Foreseeing from small pieces where a 2-RDM bound needs help: 8 electrons in 8 orbitals of the cation C=C([CH2+])O

The cation C₃H₅O⁺ (SMILES C=C([CH2+])O, with its heavy atoms numbered from the left). Bond lengths in Å: C1–C2, C2–C3 1.40; C1–H5, C1–H6 1.08. We keep 8 electrons in 8 localized RHF/6-31G orbitals, and freeze the other 22. Filled in the mean field: 1 = σ(C1–H6), 2 = σ(C1–H5), 3 = sp(O), 4 = π(C1–C2–C3). Empty: 5 = π*(C2–C3), 6 = π*(C1–C2), 7 = σ*(C1–H5), 8 = σ*(C1–H6).

H = Σ h_pq E_pq + ½ Σ (pq|rs)(E_pq E_rs − δ_qr E_ps), where E_pq = a_p†a_q + b_p†b_q, and a and b annihilate up and down electrons. Our bounds are for this finite model, defined by these rounded integrals, with h_pq = h_qp, (pq|rs) = (qp|rs) = (rs|pq) and all others zero. Repulsion integrals under 12 were replaced by their mean field. All energies are in millihartree.
h11 = −3454, h22 = −3465, h33 = −3027, h44 = −2826, h55 = −2122, h66 = −2940, h77 = −2508, h88 = −2491, h12 = −137, h13 = −11, h17 = −55, h18 = −329, h23 = 8, h27 = −298, h28 = −55, h38 = 2, h45 = −327, h46 = −242, h56 = −106, h78 = −12
(11|11) = 704, (11|22) = 419, (11|33) = 166, (11|44) = 316, (11|55) = 229, (11|66) = 437, (11|77) = 412, (11|88) = 648, (22|22) = 702, (22|33) = 186, (22|44) = 305, (22|55) = 207, (22|66) = 436, (22|77) = 647, (22|88) = 411, (33|33) = 890, (33|44) = 255, (33|55) = 251, (33|66) = 257, (33|77) = 181, (33|88) = 165, (44|44) = 407, (44|55) = 377, (44|66) = 400, (44|77) = 295, (44|88) = 303, (55|55) = 509, (55|66) = 299, (55|77) = 204, (55|88) = 221, (66|66) = 497, (66|77) = 417, (66|88) = 416, (77|77) = 653, (77|88) = 402, (88|88) = 653
(12|12) = 18, (16|16) = 34, (17|17) = 21, (18|18) = 159, (26|26) = 34, (27|27) = 159, (28|28) = 20, (45|45) = 95, (46|46) = 106, (56|56) = 33, (67|67) = 21, (68|68) = 21, (78|78) = 18
(11|12) = 16, (11|27) = 102, (11|28) = 28, (11|38) = 12, (11|45) = 50, (11|46) = 103, (11|56) = 31, (22|12) = 17, (22|17) = 28, (22|18) = 101, (22|45) = 65, (22|46) = 105, (22|56) = 28, (33|18) = 21, (33|38) = −25, (33|45) = 29, (33|46) = −50, (33|56) = −47, (44|18) = 51, (44|27) = 56, (44|45) = 40, (44|46) = −38, (44|56) = −26, (44|78) = −15, (55|17) = −12, (55|18) = 21, (55|27) = 31, (55|45) = −72, (55|46) = −72, (66|18) = 97, (66|27) = 97, (66|45) = 84, (66|46) = 46, (77|17) = 22, (77|18) = 99, (77|27) = −25, (77|45) = 60, (77|46) = 97, (77|56) = 26, (88|18) = −27, (88|27) = 99, (88|28) = 22, (88|38) = 12, (88|45) = 48, (88|46) = 95, (88|56) = 28
(12|17) = 16, (12|28) = 16, (12|78) = 14, (14|16) = 19, (14|68) = 13, (16|26) = 18, (16|48) = 12, (16|67) = 13, (16|68) = 24, (17|28) = 14, (17|78) = 16, (18|27) = 41, (18|45) = 21, (18|46) = 33, (24|26) = 18, (24|67) = 13, (26|47) = 12, (26|67) = 23, (26|68) = 13, (27|45) = 15, (27|46) = 32, (28|78) = 16, (45|56) = −29, (46|56) = 47

We want to raise a lower bound on the energy E of the lowest singlet. In a large molecule, trying every condition would be too slow. Can small pieces of it, as in the method of increments, tell us which to add? The variational 2-RDM (two-electron reduced density matrix) lower bound, or bootstrap, is a semidefinite program. Its unknowns are the one- and two-body moments (expectation values), and it minimizes ⟨H⟩ under conditions that the true state meets. The moments that it finds, the minimizer, need not be those of any state. They can be taken real, and averaged over spin rotations and the changes of orbitals' signs that leave H unchanged. We start with the sum rules ⟨N⟩ = 8, ⟨E_pq N⟩ = 8⟨E_pq⟩ and ⟨S²⟩ = 0, and with ⟨O†O⟩ ≥ 0 for every O that removes two electrons (the P condition), adds two (Q) or moves one (G). At each step we try several further conditions, and keep the cheapest that gains at least three quarters as much as the best.

For orbital 1, say, α1 = a1†a1, β1 = b1†b1, α1′ = 1 − α1, n1 = E11, m1 = 2 − n1, S1 is its spin, and z1, s1 and d1 project on zero, single and double occupation. A configuration lists the number of electrons in each orbital. The upper bound comes from a trial state, here the lowest singlet eigenvector, at −16354.422. Its main configurations, with their weights rounded down, are 22220000 93.8%, 22200200 1.9%, 22202000 1.4%, 20220020 0.72%, 02220002 0.70%, 22201100 0.29%. Numbers are computed in floating point unless they are called proved. Proved bounds are rounded outwards. Unproved energies and gains can be off by 1 in their last digit, as we round them so that they add up. Working uses the printed numbers, an expectation value given without working uses the unrounded moments, and a 0 may be a small number rounded.

We group each empty orbital with the filled one with which it has the largest exchange integral (pq|pq), which gives {1,8}, {2,7}, {3} and {4,5,6}. A piece is a few of these groups, with the other orbitals frozen at their mean-field occupations. P, Q and G are exact for two electrons or two holes, so the error starts with pairs of groups. We compare them with the lowest singlet of each such piece that has two to four empty orbitals.
piece | filled orbitals | largest integral that excites both | gap
{1,2,7,8} | σ(C1–H6) and σ(C1–H5) | (18|27) = 41 | 1.059
{1,4,5,6,8} | σ(C1–H6) and π(C1–C2–C3) | (18|46) = 33 | 2.374
{2,4,5,6,7} | σ(C1–H5) and π(C1–C2–C3) | (27|46) = 32 | 2.282
{3,4,5,6} | sp(O) and π(C1–C2–C3) | none | 0.000
If these errors simply added, the whole bound's would be 5.715.

Step 1. P, Q and G give −16361.719, which leaves a gap of 7.297. We show a few of the moments, rounded, in units of 10⁻⁴. We mostly pick ones that differ a lot from the trial state's, or that a test below depends on.
moment | meaning | trial state | minimizer
d7 | σ*(C1–H5) doubly occupied | 78 | 100
m1m2 | holes in σ(C1–H6) times holes in σ(C1–H5) | 18 | 140
m1n6 | holes in σ(C1–H6) times electrons in π*(C1–C2) | 52 | 216
m2n6 | holes in σ(C1–H5) times electrons in π*(C1–C2) | 51 | 213
E72² | a pair from σ(C1–H5) to σ*(C1–H5) | −1744 | −1908
E81² | a pair from σ(C1–H6) to σ*(C1–H6) | −1724 | −1877
E42E76 | electrons from σ(C1–H5) to π(C1–C2–C3) and from π*(C1–C2) to σ*(C1–H5) | −195 | −310
Against the trial state, the minimizer changes the terms of H that move no electrons by +11.62. Among the others, it saves most on moving a pair from σ(C1–H5) to σ*(C1–H5) (−2.62), then a pair from σ(C1–H6) to σ*(C1–H6) (−2.43), then an electron from π(C1–C2–C3) to π*(C1–C2) (−2.06).
With K = n5 + n6 + n7 + n8 electrons excited, ⟨K(K − 1)⟩/⟨K⟩ would be 1 for double excitations alone. It is 1.05 in the trial state and 1.58 in the minimizer, whose excitations come in larger bunches.

To find the numbered tests, we scan thousands of simple inequalities at the minimizer, and pick a few that it breaks, favouring short ones with a large estimated gain.

Erdahl's T2 condition is ⟨O†O + OO†⟩ ≥ 0 for any sum O of products of a creator followed by two annihilators. The three-body terms cancel.
(1) This tests the amplitude for moving two electrons from σ(C1–H5) and π*(C1–C2) to π(C1–C2–C3) and σ*(C1–H5) with the T2 operators u = b7†a2a7, v = b6†a2a6 and w = b6†a4a7, writing (u,v) for ⟨u†v + vu†⟩.
(u,u) = ⟨α2α7β7′ + α2′α7′β7⟩ = ⟨½ n7 − d7 + ⅔ S2·S7⟩ = ½(219) − 100 + ⅔(−9) = 3.5
(v,v) = ⟨α2α6β6′ + α2′α6′β6⟩ = ⟨½ n6 − d6 + ⅔ S2·S6⟩ = ½(603) − 269 + ⅔(6) = 36.5
(w,w) = ⟨α4β6′α7 + α4′β6α7′⟩ = ⟨½ n7 + ¼ m4n6 − ¼ m4n7 − ¼ n6n7 + ⅓ S4·S6 + ⅓ S4·S7 + ⅓ S6·S7⟩ = ½(219) + ¼(1106) − ¼(117) − ¼(149) + ⅓(−27) + ⅓(9) + ⅓(−4) ≈ 312
(u,v) = ⟨−a6†b7†b6a7⟩ = ⟨⅔ S6·S7⟩ = ⅔(−4) ≈ −2.7
(u,w) = ⟨−a4†b7†b6a2⟩ = ⟨−⅓ E42E76 − ⅙ E72E46⟩ = −⅓(−310) − ⅙(170) = 75
(v,w) = ⟨a4†a7†a6a2⟩ = ⟨⅙ E42E76 − ⅙ E72E46⟩ = ⅙(−310) − ⅙(170) = −80
For O = 4u − v − w, (O,O) = 16(3.5) + 36.5 + 312 − 8(−2.7) − 8(75) + 2(−80) ≈ −334, which is impossible. The trial state gives 89.

T1 is like T2, but for products of three annihilators. Braces limit O to some orbitals. Doublet or quartet limits O to that spin. We can ask that a few orbitals have a positive reduced density matrix, with only the electron numbers and spins that the other orbitals can complete. Its higher moments are new unknowns, shared with any other condition on those orbitals.
A condition's cost is its number of Lagrange multipliers: one for an equation or inequality, and r(r + 1)/2 for each spin block with r rows, which makes 6304 for P, Q and G. Its gain is the rise in the bound when we add it and solve again. Its gain in its piece is defined in the same way, for the piece made of its own orbitals, with the conditions kept so far that lie there.
condition | cost | gain in its piece | gain
quartet T2 on {1,2,7,8} | 300 | 1.030 | 0.903
quartet T2 on {3,4,5,6} | 300 | 0.000 | 0.150
T1 on {1,4,5,6,8} | 875 | 2.049 | 1.492
T1 on {2,4,5,6,7} | 875 | 1.985 | 1.558
density matrix of {1,2,7,8} | 945 | 1.059 | 2.636
density matrix of {3,4,5,6} | 945 | 0.000 | 0.906
quartet T2 on {1,4,5,6,8} | 1275 | 2.210 | 1.284
quartet T2 on {2,4,5,6,7} | 1275 | 2.131 | 1.341
We keep the density matrix of {1,2,7,8}, and the gap falls to 4.661.

Step 2.
moment | meaning | trial state | minimizer
z1 | σ(C1–H6) empty | 81 | 103
z2 | σ(C1–H5) empty | 82 | 101
m1n6 | holes in σ(C1–H6) times electrons in π*(C1–C2) | 52 | 178
m2n6 | holes in σ(C1–H5) times electrons in π*(C1–C2) | 51 | 197
E64 | an electron from π(C1–C2–C3) to π*(C1–C2) | 468 | 479
⟨K(K − 1)⟩/⟨K⟩ is 1.49, against 1.05 in the trial state.

The negative eigenvalues of the whole T1 matrix, over spin orbitals, add up to −1128 in those units, with most weight on products of the orbitals 246 (9%), 146 (9%), 267 (8%) and 446 (7%). Those of T2 add up to −5578, led by 6†46 (4%), 5†46 (3%), 4†27 (3%) and 8†46 (3%).

(2) An odd number of electrons in π(C1–C2–C3) leaves a net spin. With Y = m4 − 1 and T = 2 S1 + 2 S2 + S4, Y + 2Tz is odd, so its square is at least 1, and averaging over rotations gives 3Y² + 4T² ≥ 3.
⟨Y²⟩ = ⟨1 − m4 + 2 z4⟩ = 10000 − 901 + 2(408) = 9915
⟨T²⟩ = ⟨3 s1 + 3 s2 + ¾ s4 + 8 S1·S2 + 4 S1·S4 + 4 S2·S4⟩ = 3(31) + 3(31) + ¾(86) + 8(−12) + 4(−15) + 4(−17) = 26.5
⟨3Y² + 4T² − 3⟩ = 3(9915) + 4(26.5) − 30000 = −149, which is impossible. The trial state gives 212.

(3) This tests the amplitude for moving two electrons from σ(C1–H6) and π*(C1–C2) to π(C1–C2–C3) and σ*(C1–H6) with the T2 operators u = b1†a1a8, v = b2†a2a8 and w = b4†a1a6.
(u,u) = ⟨α1β1′α8 + α1′β1α8′⟩ = ⟨½ m1 − z1 + ⅔ S1·S8⟩ = ½(236) − 103 + ⅔(−10) ≈ 8.3
(v,v) = ⟨α2β2′α8 + α2′β2α8′⟩ = ⟨½ m2 − z2 + ⅔ S2·S8⟩ = ½(232) − 101 + ⅔(6) = 19
(w,w) = ⟨α1β4′α6 + α1′β4α6′⟩ = ⟨½ m1 − ¼ m1m4 − ¼ m1n6 + ¼ m4n6 + ⅓ S1·S4 + ⅓ S1·S6 + ⅓ S4·S6⟩ = ½(236) − ¼(151) − ¼(178) + ¼(1073) + ⅓(−15) + ⅓(5) + ⅓(−28) ≈ 291
(u,v) = ⟨−a1†b2†b1a2⟩ = ⟨⅔ S1·S2⟩ = ⅔(−12) = −8
(u,w) = ⟨−a8†b4†b1a6⟩ = ⟨−⅓ E41E86 − ⅙ E81E46⟩ = −⅓(−299) − ⅙(165) ≈ 72
(v,w) = 0
For O = 5u + 2v − w, (O,O) = 25(8.3) + 4(19) + 291 + 20(−8) − 10(72) − 4(0) = −305.5, which is impossible. The trial state gives 103.

T2′ extends T2 by letting each of its two squares add its own single annihilators, on any of the same orbitals, to O.
condition | cost | gain in its piece | gain
T1 on {2,4,5,6,7} | 875 | 1.985 | 1.057
density matrix of {3,4,5,6} | 945 | 0.000 | 0.797
quartet T2 on {1,2,3,7,8} | 1275 | 0.000 | 0.008
quartet T2 on {1,4,5,6,8} | 1275 | 2.210 | 1.091
quartet T2 on {2,4,5,6,7} | 1275 | 2.131 | 1.060
T2′ on {1,2,7,8} | 2928 | 0.000 | 0.000
We keep T1 on {2,4,5,6,7}, and the gap falls to 3.604.

Step 3.
moment | meaning | trial state | minimizer
z1 | σ(C1–H6) empty | 81 | 101
m2m4 | holes in σ(C1–H5) times holes in π(C1–C2–C3) | 37 | 182
m4n8 | holes in π(C1–C2–C3) times electrons in σ*(C1–H6) | 41 | 171
E81² | a pair from σ(C1–H6) to σ*(C1–H6) | −1724 | −1812
E41E86 | electrons from σ(C1–H6) to π(C1–C2–C3) and from π*(C1–C2) to σ*(C1–H6) | −200 | −283
⟨K(K − 1)⟩/⟨K⟩ is 1.53, against 1.05 in the trial state.

(4) This tests the amplitude for moving two electrons from σ(C1–H6) and π*(C1–C2) to π(C1–C2–C3) and σ*(C1–H6) with the T2 operators u = b1†a1a8, v = b4†a1a6 and w = b4†a4a8.
(u,u) = ⟨α1β1′α8 + α1′β1α8′⟩ = ⟨½ m1 − z1 + ⅔ S1·S8⟩ = ½(234) − 101 + ⅔(−12) = 8
(v,v) = ⟨α1β4′α6 + α1′β4α6′⟩ = ⟨½ m1 − ¼ m1m4 − ¼ m1n6 + ¼ m4n6 + ⅓ S1·S4 + ⅓ S1·S6 + ⅓ S4·S6⟩ = ½(234) − ¼(147) − ¼(175) + ¼(1006) + ⅓(−9) + ⅓(5) + ⅓(−22) ≈ 279
(w,w) = ⟨α4β4′α8 + α4′β4α8′⟩ = ⟨½ m4 − z4 + ⅔ S4·S8⟩ = ½(879) − 411 + ⅔(7) ≈ 33
(u,v) = ⟨−a8†b4†b1a6⟩ = ⟨−⅓ E41E86 − ⅙ E81E46⟩ = −⅓(−283) − ⅙(171) ≈ 66
(u,w) = ⟨−a1†b4†b1a4⟩ = ⟨⅔ S1·S4⟩ = ⅔(−9) = −6
(v,w) = ⟨a4†a8†a6a1⟩ = ⟨⅙ E41E86 − ⅙ E81E46⟩ = ⅙(−283) − ⅙(171) ≈ −76
For O = 3u − v − w, (O,O) = 9(8) + 279 + 33 − 6(66) − 6(−6) + 2(−76) = −128, which is impossible. The trial state gives 109.

From here on, if no candidate gains much, we also try T2′ on one or two pieces of three groups, which we pick by an estimate on the whole molecule.
condition | cost | gain in its piece | gain
T1 on {3,4,5,6} | 220 | 0.000 | 0.149
quartet T2 on {1,2,7,8} | 300 | 0.000 | 0.000
T1 on {1,4,5,6,8} | 875 | 2.049 | 1.113
quartet T2 on {1,4,5,6,8} | 1275 | 2.210 | 1.008
T1 on {2,3,4,5,6,7} | 2695 | 0.000 | 0.155
quartet T2 on {1,3,4,5,6,8} | 4095 | 2.255 | 1.087
We keep T1 on {1,4,5,6,8}, and the gap falls to 2.491.

Step 4.
moment | meaning | trial state | minimizer
m1m4 | holes in σ(C1–H6) times holes in π(C1–C2–C3) | 42 | 152
m2m4 | holes in σ(C1–H5) times holes in π(C1–C2–C3) | 37 | 151
m4n7 | holes in π(C1–C2–C3) times electrons in σ*(C1–H5) | 36 | 138
E61E62 | electrons from σ(C1–H6) to π*(C1–C2) and from σ(C1–H5) to π*(C1–C2) | −222 | −444
E72E64 | electrons from σ(C1–H5) to σ*(C1–H5) and from π(C1–C2–C3) to π*(C1–C2) | −557 | −659
Against the trial state, the minimizer changes the terms of H that move no electrons by +5.02. Among the others, it saves most on moving two electrons from σ(C1–H5) and π(C1–C2–C3) to π*(C1–C2) and σ*(C1–H5) (−0.83), then two electrons from σ(C1–H6) and σ(C1–H5) to π*(C1–C2) (−0.80), then a pair from π(C1–C2–C3) to π*(C1–C2) (−0.63).
⟨K(K − 1)⟩/⟨K⟩ is 1.44, against 1.05 in the trial state.

The negative eigenvalues of T1 add up to −514, led by 267 (8%), 247 (7%), 148 (6%) and 456 (6%). Those of T2 add up to −2899, led by 4†46 (3%), 6†46 (2%), 6†18 (2%) and 4†18 (2%).

condition | cost | gain in its piece | gain
quartet T2 on {1,2,3,7,8} | 1275 | 0.000 | 0.004
quartet T2 on {1,4,5,6,8} | 1275 | 0.235 | 0.132
T2′ on {3,4,5,6} | 2928 | 0.000 | 0.094
quartet T2 on {1,3,4,5,6,8} | 4095 | 0.235 | 0.168
T2′ on {2,4,5,6,7} | 10455 | 0.286 | 0.349
T2′ on {1,3,4,5,6,8} | 30201 | 0.316 | 0.425
T2′ on {2,3,4,5,6,7} | 30201 | 0.286 | 0.427
The last addition has cut the gain of quartet T2 on {1,4,5,6,8} from 1.008 to 0.132. We keep T2′ on {2,4,5,6,7}, and the gap falls to 2.142.

Step 5. The unit is now 10⁻⁵.
moment | meaning | trial state | minimizer
z1 | σ(C1–H6) empty | 807 | 881
m1m4 | holes in σ(C1–H6) times holes in π(C1–C2–C3) | 416 | 1326
m4n8 | holes in π(C1–C2–C3) times electrons in σ*(C1–H6) | 410 | 1129
S1·S2 | spin correlation of σ(C1–H6) and σ(C1–H5) | −88 | −154
E61E62 | electrons from σ(C1–H6) to π*(C1–C2) and from σ(C1–H5) to π*(C1–C2) | −2216 | −4177
⟨K(K − 1)⟩/⟨K⟩ is 1.31, against 1.05 in the trial state.

(5) This tests the amplitude for moving two electrons from σ(C1–H6) and π*(C2–C3) to π(C1–C2–C3) and σ*(C1–H6) with the T2 operators u = b1†a1a4, v = b2†a2a4 and w = b8†a1a5.
(u,u) = ⟨α1β1′α4 + α1′β1α4′⟩ = ⟨½ m1 − z1 + ⅔ S1·S4⟩ = ½(2206) − 881 + ⅔(−146) ≈ 125
(v,v) = ⟨α2β2′α4 + α2′β2α4′⟩ = ⟨½ m2 − z2 + ⅔ S2·S4⟩ = ½(2180) − 890 + ⅔(−152) ≈ 99
(w,w) = ⟨α1α5β8′ + α1′α5′β8⟩ = ⟨½ n5 − ¼ m1n5 + ¼ m1n8 − ¼ n5n8 + ⅓ S1·S5 + ⅓ S1·S8 + ⅓ S5·S8⟩ = ½(3708) − ¼(607) + ¼(3601) − ¼(524) + ⅓(30) + ⅓(−152) + ⅓(−28) = 2421.5
(u,v) = ⟨−a1†b2†b1a2⟩ = ⟨⅔ S1·S2⟩ = ⅔(−154) ≈ −103
(u,w) = ⟨−a4†b8†b1a5⟩ = ⟨−⅙ E41E85 − ⅓ E81E45⟩ = −⅙(−1020) − ⅓(1600) ≈ −363
(v,w) = 0
For O = 7u + 6v + w, (O,O) = 49(125) + 36(99) + 2421.5 + 84(−103) + 14(−363) + 12(0) = −1623.5, which is impossible. The trial state gives 2534.

condition | cost | gain in its piece | gain
T1 on {1,2,3,7,8} | 875 | 0.000 | 0.010
quartet T2 on {1,4,5,6,8} | 1275 | 0.235 | 0.123
T2′ on {3,4,5,6} | 2928 | 0.000 | 0.032
quartet T2 on {1,3,4,5,6,8} | 4095 | 0.235 | 0.174
T2′ on {1,3,4,5,6,8} | 30201 | 0.316 | 0.363
T2′ on {2,3,4,5,6,7} | 30201 | 0.001 | 0.078
We keep T2′ on {1,3,4,5,6,8}, and the gap falls to 1.779.

In one more step we solve with 8 conditions, but the one that we would keep narrows the gap by under 1%. We stop without it.

At two of the five steps, a condition with the largest gain in its piece also gained most in the whole. These five additions cost 43351. Leaving out each addition in turn would lose 1.648, 0.006, 0.002, 0.287 and 0.363. For comparison, P, Q and G would leave 1.991 with all of T1 at a cost of 15792, or 0.132 with all of T2′ at a cost of 164856.

For the conditions that we kept, the Lagrange multipliers write H as a constant plus terms with nonnegative expectation values (a sum-of-squares certificate, too long to print). Rounding them and the trial state, checking in exact arithmetic and rounding the result outwards proves −16356.201 ≤ E ≤ −16354.421.
Evaluating the certificate in the trial state shows where the remaining gap is, rounded so as to add up: 0.273 in P, 0.118 in Q, 0.563 in G, 0.296 in the density matrix of {1,2,7,8}, 0.029 in T1 on {2,4,5,6,7}, 0.017 in T1 on {1,4,5,6,8}, 0.223 in T2′ on {2,4,5,6,7} and 0.260 in T2′ on {1,3,4,5,6,8}.